Which occupied and virtual blocks of T1 and T2 matter: 7 electrons in 6 orbitals of the isocyanato radical with its N–C bond stretched to 2.10 Å

The isocyanato radical (CNO, SMILES [N]=C=O), with its N–C bond stretched from 1.20 to 2.10 Å. It lies along z. Bond lengths in Å: C–O 1.16. We keep 7 electrons in 6 localized ROHF/def2-SVP orbitals of the doublet, and freeze the other 14. Filled in the mean field: 1 = sp(C), 2 = s(N), 3 = px(N). Half filled: 4 = py(N). Empty: 5 = πx*(C–O), 6 = pz(N).

H = Σ h_pq E_pq + ½ Σ (pq|rs)(E_pq E_rs − δ_qr E_ps), where E_pq = a_p†a_q + b_p†b_q, and a and b annihilate up and down electrons. Our bounds are for this finite model, defined by these rounded integrals, with h_pq = h_qp, (pq|rs) = (qp|rs) = (rs|pq) and all others zero. All energies are in millihartree.
h11 = −2812, h22 = −3969, h33 = −3460, h44 = −3511, h55 = −1916, h66 = −3530, h12 = −131, h16 = 306, h26 = 128, h35 = 165
(11|11) = 626, (11|22) = 313, (11|33) = 310, (11|44) = 310, (11|55) = 503, (11|66) = 369, (22|22) = 683, (22|33) = 648, (22|44) = 662, (22|55) = 230, (22|66) = 663, (33|33) = 663, (33|44) = 609, (33|55) = 233, (33|66) = 614, (44|44) = 692, (44|55) = 229, (44|66) = 628, (55|55) = 565, (55|66) = 270, (66|66) = 707
(12|12) = 10, (13|13) = 5, (14|14) = 4, (15|15) = 72, (16|16) = 56, (23|23) = 132, (24|24) = 135, (25|25) = 3, (26|26) = 129, (34|34) = 34, (35|35) = 11, (36|36) = 34, (45|45) = 1, (46|46) = 35, (56|56) = 8
(11|12) = 8, (11|16) = 85, (11|26) = −61, (11|35) = 22, (22|12) = 5, (22|16) = −94, (22|26) = 6, (22|35) = −55, (33|12) = 8, (33|16) = −82, (33|26) = −10, (33|35) = −56, (44|12) = 8, (44|16) = −86, (44|26) = −10, (44|35) = −50, (55|12) = −3, (55|16) = 82, (55|26) = −38, (55|35) = 31, (66|12) = 11, (66|16) = −88, (66|26) = −19, (66|35) = −46
(12|16) = −6, (12|26) = −33, (13|15) = 12, (13|23) = 5, (13|25) = −1, (13|36) = −9, (13|56) = 4, (14|24) = 4, (14|46) = −9, (15|23) = 10, (15|25) = −5, (15|56) = 22, (16|26) = −4, (16|35) = 19, (23|25) = −18, (23|36) = −8, (23|56) = 1, (24|46) = −8, (25|56) = −1, (26|35) = −6, (34|45) = −4, (36|56) = −4

We want the energy E of the lowest doublet to within 3, using only some blocks of the three-index conditions. A block takes each factor from one class of the mean field's orbitals: occupied (o), {1,2,3}; singly occupied (s), {4}; virtual (v), {5,6}. The variational 2-RDM (two-electron reduced density matrix) lower bound, or bootstrap, is a semidefinite program. Its unknowns are the one- and two-body moments (expectation values), and it minimizes ⟨H⟩ under conditions that the true state meets. The moments that it finds, the minimizer, need not be those of any state. They can be taken real, and averaged over spin rotations and the changes of orbitals' signs that leave H unchanged. For an open shell, averaging over rotations makes the program smaller but the bound weaker. We start with the sum rules ⟨N⟩ = 7, ⟨E_pq N⟩ = 7⟨E_pq⟩ and ⟨S²⟩ = ¾, and with ⟨O†O⟩ ≥ 0 for every O that removes two electrons (the P condition), adds two (Q) or moves one (G). At each step we try further conditions, shortlist them, and from that list keep the cheapest that meets the target, or else the cheapest that gains at least nine tenths as much as the best. A new block can be a matrix of its own, or share one with other blocks, which adds the entries between them. If it joins the last matrix that we kept, we count only the rise in cost.

For orbital 1, say, α1 = a1†a1, β1 = b1†b1, α1′ = 1 − α1, n1 = E11, m1 = 2 − n1, q1 = n1 − 1, S1 is its spin, and z1 and s1 project on zero and single occupation. A configuration lists the number of electrons in each orbital. The upper bound comes from a truncated configuration-interaction (CI) trial state, here CI in the configurations 222100, 121111, 220102, 202102, 221110, 022120, 122101 and 022102, at −14271.07. Its main configurations, with their weights rounded down, are 222100 94.6%, 121111 1.7%, 220102 1.4%, 202102 0.87%, 022120 0.50%, 221110 0.50%. We build several such states with the help of full CI, which is affordable here, and pick one with a small error. Full CI also guides the search, by showing how much is left to gain. Numbers are computed in floating point unless they are called proved. Proved bounds are rounded outwards. Unproved energies and gains can be off by 1 in their last digit, as we round them so that they add up. Working uses the printed numbers, an expectation value given without working uses the unrounded moments, and a 0 may be a small number rounded.

Step 1. P, Q and G give −14289.56, which leaves a gap of 18.49. We show a few of the moments, rounded, in units of 10⁻³. We mostly pick ones that differ a lot from the trial state's, or that a test below depends on.
moment | meaning | trial state | minimizer
m3 | holes in px(N) | 52 | 256
m1n5 | holes in sp(C) times electrons in πx*(C–O) | 38 | 126
m1n6 | holes in sp(C) times electrons in pz(N) | 24 | 126
S4·S5 | spin correlation of py(N) and πx*(C–O) | −6 | −72
E61 | an electron from sp(C) to pz(N) | −44 | −112
E61² | a pair from sp(C) to pz(N) | −66 | −198
E31E65 | electrons from sp(C) to px(N) and from πx*(C–O) to pz(N) | −6 | −50
Against the trial state, the minimizer changes the terms of H that move no electrons by +23.0. Among the others, it saves most on moving an electron from sp(C) to pz(N) (−14.1), then a pair from sp(C) to pz(N) (−7.4), then a pair from sp(C) to πx*(C–O) (−7.2).

To find the numbered tests, we scan thousands of simple three-index inequalities at the minimizer, and pick a few that it breaks, favouring short ones with a large estimated gain.

Erdahl's T2 condition is ⟨O†O + OO†⟩ ≥ 0 for any sum O of products of a creator followed by two annihilators. The three-body terms cancel.
(1) This tests the amplitude for moving two electrons from sp(C) and πx*(C–O) to px(N) and pz(N) with the T2 operators u = b1†a1a6 and v = b3†a1a5, writing (u,v) for ⟨u†v + vu†⟩.
(u,u) = ⟨α1β1′α6 + α1′β1α6′⟩ = ⟨α1′ − α1′β1′ − α1′α6 + β1′α6⟩ = 42 − 27 − 41 + 22 = −4, which is already impossible
(v,v) = ⟨α1β3′α5 + α1′β3α5′⟩ = ⟨α1′ − α1′β3′ − α1′α5 + β3′α5⟩ = 42 − 31 − 29 + 8 = −10, which is already impossible
(u,v) = ⟨−a6†b3†b1a5⟩ = 11
For O = u − v, (O,O) = −4 + (−10) − 2(11) = −36, which is impossible. The trial state gives 2.1.

T1 is like T2, but for products of three annihilators.
(2) This tests the spins and occupations of sp(C), πx*(C–O) and pz(N) with the T1 operators u = a1a5b6, v = a1b5a6 and w = b1a5a6.
(u,u) = ⟨α1α5β6 + α1′α5′β6′⟩ = ⟨α1′ − α1′α5 − α1′β6 + α5β6⟩ = 42 − 29 − 22 + 36 = 27
(v,v) = ⟨α1β5α6 + α1′β5′α6′⟩ = ⟨α1′ − α1′β5 − α1′α6 + β5α6⟩ = 42 − 34 − 41 + 36 = 3
(w,w) = ⟨β1α5α6 + β1′α5′α6′⟩ = ⟨β1′ − β1′α5 − β1′α6 + α5α6⟩ = 42 − 34 − 22 + 19 = 5
(u,v) = ⟨−a5†b6†b5a6⟩ = −17
(u,w) = ⟨−a1†b6†b1a6⟩ = −19
(v,w) = ⟨−a1†b5†b1a5⟩ = 5
For O = u + v + w, (O,O) = 27 + 3 + 5 + 2(−17) + 2(−19) + 2(5) = −27, which is impossible. The trial state gives 1.3.

A condition's cost is its number of Lagrange multipliers: one for an equation or inequality, and r(r + 1)/2 for each spin block with r rows, which makes 2034 for P, Q and G. Its least eigenvalue is that of its matrix at the current minimizer, in the moments' units, with a row for each distinct product of operators. Its gain is the rise in the bound when we add it and solve again.
condition | cost | least eigenvalue | gain
T1 on ooo | 37 | 748 | 0.00
T1 on oos | 51 | 383 | 0.00
T1 on oov | 192 | −13 | 1.06
T1 on oss | 6 | 41 | 0.00
T1 on osv | 99 | −19 | 1.30
T1 on ovv | 84 | −12 | 1.88
T1 on ssv | 3 | −5.4 | 0.07
T1 on svv | 11 | 375 | 0.00
T1 on vvv | 3 | 861 | 0.00
T2 on o†oo | 423 | −5.4 | 0.21
T2 on o†os | 216 | −16 | 0.90
T2 on o†ov | 837 | −20 | 3.48
T2 on o†ss | 6 | −8.4 | 0.08
T2 on o†sv | 99 | 368 | 0.00
T2 on o†vv | 84 | 795 | 0.00
T2 on s†oo | 51 | 366 | 0.00
T2 on s†os | 27 | 401 | 0.00
T2 on s†ov | 99 | −27 | 2.51
T2 on s†ss | 1 | 538 | 0.00
T2 on s†sv | 13 | 413 | 0.00
T2 on s†vv | 11 | 459 | 0.00
T2 on v†oo | 192 | 755 | 0.00
T2 on v†os | 99 | 411 | 0.00
T2 on v†ov | 378 | −13 | 0.97
T2 on v†ss | 3 | 79 | 0.00
T2 on v†sv | 46 | −19 | 0.63
T2 on v†vv | 39 | 11 | 0.00
We keep T2 on o†ov, and the gap falls to 15.01.

Step 2.
moment | meaning | trial state | minimizer
m3 | holes in px(N) | 52 | 250
q4 | excess electrons in py(N) | 0 | 118
s4 | py(N) singly occupied | 1000 | 877
m1n5 | holes in sp(C) times electrons in πx*(C–O) | 38 | 108
E61 | an electron from sp(C) to pz(N) | −44 | −105

(3) This tests a diagonal element of T1 on py(N) and pz(N), with u = a4b4a6.
(u,u) = ⟨α4β4α6 + α4′β4′α6′⟩ = ⟨1 − α4 − β4 − α6 + α4β4 + α4α6 + β4α6⟩ = 1000 − 559 − 559 − 73 + 121 + 37 + 22 = −11, which is impossible. The trial state gives 0.

(4) This tests the spins and occupations of sp(C), py(N) and πx*(C–O) with the T2 operators u = a4†a1a5, v = b4†a1b5 and w = b4†b1a5.
(u,u) = ⟨α1α4′α5 + α1′α4α5′⟩ = ⟨α5 + α1′α4 − α1′α5 − α4α5⟩ = 41 + 25 − 25 − 2 = 39
(v,v) = ⟨α1β4′β5 + α1′β4β5′⟩ = ⟨β5 + α1′β4 − α1′β5 − β4β5⟩ = 41 + 1 − 29 − 2 = 11
(w,w) = ⟨β1β4′α5 + β1′β4α5′⟩ = ⟨α5 + β1′β4 − β1′α5 − β4α5⟩ = 41 + 25 − 29 − 40 = −3, which is already impossible
(u,v) = ⟨a4†b5†b4a5⟩ = 38
(u,w) = ⟨a1†b4†b1a4⟩ = 25
(v,w) = ⟨−a1†b5†b1a5⟩ = 4
For O = u − v − w, (O,O) = 39 + 11 + (−3) − 2(38) − 2(25) + 2(4) = −71, which is impossible. The trial state gives 13.4.

From here on we list a block on its own only if its least eigenvalue is negative, and among the six lowest for single blocks. We try only a few shared matrices: up to five that add a block to the last matrix that we kept and, from step 3, up to two that pair new blocks of the other type, T1 or T2. Where there are more to choose from, we compare their least eigenvalues, and favour low ones. We solve with 31 conditions, and list 11.
condition | cost | least eigenvalue | gain
T1 on oov | 192 | −10 | 0.25
T1 on osv | 99 | −15 | 0.88
T1 on ssv | 3 | −11 | 0.26
T2 on o†os | 216 | −12 | 0.81
T2 on s†ov | 99 | −24 | 2.40
T2 on v†sv | 46 | −15 | 0.53
T2 on o†ov and o†os in one matrix | 1026 | −12 | 0.81
T2 on o†ov and o†ss in one matrix | 114 | −9.8 | 0.11
T2 on o†ov and s†os in one matrix | 297 | −10 | 0.87
T2 on o†ov and s†ov in one matrix | 639 | −24 | 2.40
T2 on o†ov and v†sv in one matrix | 406 | −15 | 0.53
The last addition has raised the gain of T1 on ssv from 0.07 to 0.26. We keep T2 on s†ov, and the gap falls to 12.61.

Step 3. The unit is now 10⁻⁴.
moment | meaning | trial state | minimizer
m3 | holes in px(N) | 521 | 2235
s4 | py(N) singly occupied | 10000 | 8707
m3n5 | holes in px(N) times electrons in πx*(C–O) | 227 | 968
E61 | an electron from sp(C) to pz(N) | −438 | −1147
E41E64 | electrons from sp(C) to py(N) and from py(N) to pz(N) | 595 | 2550

(5) This tests the spins and occupations of sp(C), px(N) and πx*(C–O) with the T1 operators u = b1a3a5 and v = a1b3a5.
(u,u) = ⟨β1α3α5 + β1′α3′α5′⟩ = ⟨α5 + β1′α3′ − β1′α5 − α3′α5⟩ = 415 + 214 − 264 − 402 = −37, which is already impossible
(v,v) = ⟨α1β3α5 + α1′β3′α5′⟩ = ⟨α5 + α1′β3′ − α1′α5 − β3′α5⟩ = 415 + 214 − 206 − 82 = 341
(u,v) = ⟨−a1†b3†b1a3⟩ = −90
For O = 4u + v, (O,O) = 16(−37) + 341 + 8(−90) = −971, which is impossible. The trial state gives 100.

(6) This tests the amplitude for moving an electron from sp(C) to pz(N) with the T2 operators u = b6†b4a6, v = b1†a1b4 and w = a1†a4a6.
(u,u) = ⟨β4α6β6′ + β4′α6′β6⟩ = ⟨β6 + β4α6 − β4β6 − α6β6⟩ = 571 + 183 − 293 − 425 = 36
(v,v) = ⟨α1β1′β4 + α1′β1β4′⟩ = ⟨α1′ − α1′β1′ − α1′β4 + β1′β4⟩ = 368 − 174 − 75 + 225 = 344
(w,w) = ⟨α1′α4α6 + α1α4′α6′⟩ = ⟨1 − α1′ − α4 − α6 + α1′α4 + α1′α6 + α4α6⟩ = 10000 − 368 − 5616 − 571 + 225 + 352 + 293 = 4315
(u,v) = ⟨a1†b6†b1a6⟩ = 155
(u,w) = ⟨a4†b6†b4a1⟩ = 625
(v,w) = 0
For O = 7u − 3v − w, (O,O) = 49(36) + 9(344) + 4315 − 42(155) − 14(625) + 6(0) = −6085, which is impossible. The trial state gives 4686.

We solve with 32 conditions, and list 13.
condition | cost | least eigenvalue | gain
T1 on oov | 192 | −71 | 0.17
T1 on osv | 99 | −80 | 0.16
T1 on ssv | 3 | −65 | 0.06
T2 on o†ss | 6 | −41 | 0.01
T2 on v†ov | 378 | −48 | 0.19
T2 on v†sv | 46 | −83 | 0.05
T2 on s†ov and o†ss in one matrix | 42 | −41 | 0.01
T2 on s†ov and s†oo in one matrix | 177 | −63 | 0.32
T2 on s†ov and s†vv in one matrix | 65 | −82 | 0.11
T2 on s†ov and v†ov in one matrix | 738 | −48 | 0.19
T2 on s†ov and v†sv in one matrix | 166 | −107 | 0.10
T1 on oos and osv in one matrix | 276 | −147 | 0.42
T1 on osv and svv in one matrix | 164 | −139 | 0.45
We keep T1 on osv and svv in one matrix, and the gap falls to 12.16.

Step 4.
moment | meaning | trial state | minimizer
m3 | holes in px(N) | 521 | 2314
s4 | py(N) singly occupied | 10000 | 8645
z1 | sp(C) empty | 62 | 171
E61 | an electron from sp(C) to pz(N) | −438 | −1068
E41E64 | electrons from sp(C) to py(N) and from py(N) to pz(N) | 595 | 2246
Against the trial state, the minimizer changes the terms of H that move no electrons by +20.5. Among the others, it saves most on moving an electron from sp(C) to pz(N) (−11.4), then a pair from sp(C) to pz(N) (−5.0), then two electrons from sp(C) and px(N) to πx*(C–O) and pz(N) (−4.1).

(7) This tests the amplitude for moving an electron from sp(C) to pz(N) with the T2 operators u = b1†a1a6, v = b5†a5a6 and w = b4†a1a4.
(u,u) = ⟨α1β1′α6 + α1′β1α6′⟩ = ⟨α1′ − α1′β1′ − α1′α6 + β1′α6⟩ = 339 − 171 − 320 + 178 = 26
(v,v) = ⟨α5β5′α6 + α5′β5α6′⟩ = ⟨β5 − α5β5 + α5α6 − β5α6⟩ = 374 − 113 + 164 − 254 = 171
(w,w) = ⟨α1α4β4′ + α1′α4′β4⟩ = ⟨α4 − α1′α4 + α1′β4 − α4β4⟩ = 5652 − 263 + 93 − 1330 = 4152
(u,v) = ⟨−a1†b5†b1a5⟩ = 45
(u,w) = ⟨−a6†b4†b1a4⟩ = −538
(v,w) = 0
For O = 10u − 2v + w, (O,O) = 100(26) + 4(171) + 4152 − 40(45) + 20(−538) − 4(0) = −5124, which is impossible. The trial state gives 3593.

We solve with 30 conditions, and list 13.
condition | cost | least eigenvalue | gain
T1 on oov | 192 | −105 | 0.24
T1 on ovv | 84 | −25 | 0.07
T1 on ssv | 3 | −51 | 0.04
T2 on o†oo | 423 | −43 | 0.08
T2 on o†os | 216 | −32 | 0.12
T2 on v†ov | 378 | −33 | 0.08
T1 on osv, svv and oos in one matrix | 216 | −74 | 0.25
T1 on osv, svv and oov in one matrix | 522 | −105 | 0.24
T1 on osv, svv and oss in one matrix | 54 | 0 | 0.00
T1 on osv, svv and ovv in one matrix | 297 | −25 | 0.07
T1 on osv, svv and ssv in one matrix | 35 | −51 | 0.04
T2 on s†sv and v†ov in one matrix | 511 | −79 | 0.39
T2 on o†oo and v†ov in one matrix | 1557 | −49 | 0.29
We keep T2 on s†sv and v†ov in one matrix, and the gap falls to 11.77.

Step 5.
moment | meaning | trial state | minimizer
m3 | holes in px(N) | 521 | 2218
s4 | py(N) singly occupied | 10000 | 8773
z1 | sp(C) empty | 62 | 165
E61 | an electron from sp(C) to pz(N) | −438 | −1162
E41E64 | electrons from sp(C) to py(N) and from py(N) to pz(N) | 595 | 2299

(8) This tests the amplitude for moving an electron from sp(C) to pz(N) with the T2 operators u = b1†a1a6, v = b3†a1a3 and w = b4†a1a4.
(u,u) = ⟨α1β1′α6 + α1′β1α6′⟩ = ⟨α1′ − α1′β1′ − α1′α6 + β1′α6⟩ = 355 − 165 − 335 + 182 = 37
(v,v) = ⟨α1α3β3′ + α1′α3′β3⟩ = ⟨β3′ + α1′α3′ − α1′β3′ − α3′β3′⟩ = 1109 + 106 − 219 − 125 = 871
(w,w) = ⟨α1α4β4′ + α1′α4′β4⟩ = ⟨α4 − α1′α4 + α1′β4 − α4β4⟩ = 5600 − 259 + 52 − 1214 = 4179
(u,v) = ⟨−a6†b3†b1a3⟩ = −179
(u,w) = ⟨−a6†b4†b1a4⟩ = −548
(v,w) = ⟨−a3†b4†b3a4⟩ = 124
For O = 8u + v + w, (O,O) = 64(37) + 871 + 4179 + 16(−179) + 16(−548) + 2(124) = −3966, which is impossible. The trial state gives 4027.

We solve with 28 conditions, and list 12.
condition | cost | least eigenvalue | gain
T1 on oov | 192 | −39 | 0.06
T1 on ovv | 84 | −26 | 0.12
T2 on o†oo | 423 | −37 | 0.05
T2 on o†os | 216 | −54 | 0.16
T2 on o†ss | 6 | −32 | 0.00
T2 on s†sv, v†ov and o†oo in one matrix | 1305 | −39 | 0.14
T2 on s†sv, v†ov and o†os in one matrix | 846 | −54 | 0.16
T2 on s†sv, v†ov and o†ss in one matrix | 90 | −33 | 0.00
T2 on s†sv, v†ov and v†oo in one matrix | 780 | −73 | 0.88
T2 on s†sv, v†ov and v†vv in one matrix | 291 | −40 | 0.25
T1 on oov and ovv in one matrix | 510 | −61 | 0.90
T1 on ooo and oov in one matrix | 379 | −56 | 0.38
We keep T1 on oov and ovv in one matrix, and the gap falls to 10.87.

Step 6.
moment | meaning | trial state | minimizer
m3 | holes in px(N) | 521 | 1816
s4 | py(N) singly occupied | 10000 | 9172
z2 | s(N) empty | 87 | 117
S2·S4 | spin correlation of s(N) and py(N) | 0 | 58
E61 | an electron from sp(C) to pz(N) | −438 | −1083

T2′ extends T2 by letting each of its two squares add its own single annihilators, on any of the same orbitals, to O.
(9) This tests the spins and occupations of s(N) and py(N) with the T2′ operators u = b2†a2b4, v = α2′a4 and w = β2′a4.
(u,u) = ⟨α2β2′β4 + α2′β2β4′⟩ = ⟨α2′ − α2′β2′ − α2′β4 + β2′β4⟩ = 128 − 117 − 87 + 49 = −27, which is already impossible
(v,v) = ⟨α2′α4 + α2′α4′⟩ = ⟨α2′⟩ = 128
(w,w) = ⟨β2′α4 + β2′α4′⟩ = ⟨β2′⟩ = 128
(u,v) = ⟨−a2†b4†b2a4⟩ = 39
(u,w) = ⟨a2†b4†b2a4⟩ = −39
(v,w) = ⟨α2′β2′⟩ = 117
For O = 2u − v + w, (O,O) = 4(−27) + 128 + 128 − 4(39) + 4(−39) − 2(117) = −398, which is impossible. The trial state gives 0.

We solve with 26 conditions, and list 10.
condition | cost | least eigenvalue | gain
T1 on ssv | 3 | −5.5 | 0.00
T2 on o†oo | 423 | −4.4 | 0.00
T2 on o†os | 216 | −76 | 0.51
T1 on oov, ovv and ooo in one matrix | 286 | −61 | 1.08
T1 on oov, ovv and oos in one matrix | 348 | 0 | 0.00
T1 on oov, ovv and oss in one matrix | 96 | −23 | 0.15
T1 on oov, ovv and ssv in one matrix | 63 | −17 | 0.04
T1 on oov, ovv and vvv in one matrix | 63 | −22 | 0.49
T2 on o†os and v†sv in one matrix | 442 | −119 | 1.04
T2 on o†os and v†os in one matrix | 585 | −76 | 0.59
The last addition has raised the gain of T2 on o†os from 0.16 to 0.51. We keep T1 on oov, ovv and ooo in one matrix, and the gap falls to 9.79.

Step 7.
moment | meaning | trial state | minimizer
m3 | holes in px(N) | 521 | 2072
s4 | py(N) singly occupied | 10000 | 8946
z2 | s(N) empty | 87 | 113
S2·S4 | spin correlation of s(N) and py(N) | 0 | 59
E61 | an electron from sp(C) to pz(N) | −438 | −999
Against the trial state, the minimizer changes the terms of H that move no electrons by +19.5. Among the others, it saves most on moving an electron from sp(C) to pz(N) (−11.6), then two electrons from sp(C) and px(N) to πx*(C–O) and pz(N) (−4.2).

(10) This tests the spins and occupations of sp(C), s(N) and py(N) with the T2 operators u = b2†a2b4, v = a1†a2a4 and w = b1†a2b4.
(u,u) = ⟨α2β2′β4 + α2′β2β4′⟩ = ⟨α2′ − α2′β2′ − α2′β4 + β2′β4⟩ = 122 − 113 − 81 + 41 = −31, which is already impossible
(v,v) = ⟨α1′α2α4 + α1α2′α4′⟩ = ⟨α2′ − α1′α2′ + α1′α4 − α2′α4⟩ = 122 − 27 + 269 − 41 = 323
(w,w) = ⟨β1′α2β4 + β1α2′β4′⟩ = ⟨α2′ − β1′α2′ + β1′β4 − α2′β4⟩ = 122 − 30 + 269 − 81 = 280
(u,v) = ⟨a4†b2†b4a1⟩ = 17
(u,w) = ⟨b2†b1α2′ − b2†b1β4⟩ = 17 − 23 = −6
(v,w) = ⟨a1†b4†b1a4⟩ = 226
For O = 6u − v + w, (O,O) = 36(−31) + 323 + 280 − 12(17) + 12(−6) − 2(226) = −1241, which is impossible. The trial state gives 217.

We solve with 24 conditions, and list 9.
condition | cost | least eigenvalue | gain
T1 on ssv | 3 | −13 | 0.01
T2 on o†oo | 423 | −2.1 | 0.01
T2 on o†os | 216 | −75 | 0.50
T1 on oov, ovv, ooo and oos in one matrix | 423 | 0 | 0.00
T1 on oov, ovv, ooo and oss in one matrix | 120 | −111 | 0.67
T1 on oov, ovv, ooo and ssv in one matrix | 79 | −28 | 0.09
T1 on oov, ovv, ooo and vvv in one matrix | 79 | −12 | 0.29
T2 on o†os and v†sv in one matrix | 442 | −105 | 1.03
T2 on o†os and s†ss in one matrix | 235 | −76 | 0.50
We keep T2 on o†os and v†sv in one matrix, and the gap falls to 8.76.

We stop here, at our limit of seven steps.

These seven additions cost 2849, and fall short of the target. Leaving out each matrix in turn would lose 0.05, 0.12, 0.77, 0.03, 2.66 and 1.03. For comparison, P, Q and G would leave 8.73 with all of T1 at a cost of 2695, or 3.34 with all of T2′ at a cost of 30201.

For the member of the multiplet with Sz = S, which S₊ annihilates, instead of the average over rotations, P, Q and G alone would cost 5772 and leave an energy gap of 9.41.

For the conditions that we kept, the Lagrange multipliers write H as a constant plus terms with nonnegative expectation values (a sum-of-squares certificate, too long to print). Rounding them and the trial state, checking in exact arithmetic and rounding the result outwards proves −14279.83 ≤ E ≤ −14271.06.
Evaluating the certificate in the trial state shows where the remaining gap is, rounded so as to add up: 0.55 in P, 2.02 in Q, 2.94 in G, 0.06 in T2 on o†ov, 0.27 in T2 on s†ov, 1.09 in T1 on osv and svv in one matrix, 0.16 in T2 on s†sv and v†ov in one matrix, 1.45 in T1 on oov, ovv and ooo in one matrix and 0.22 in T2 on o†os and v†sv in one matrix. Full CI gives −14273.23, so 2.16 of the gap is the trial state's own error.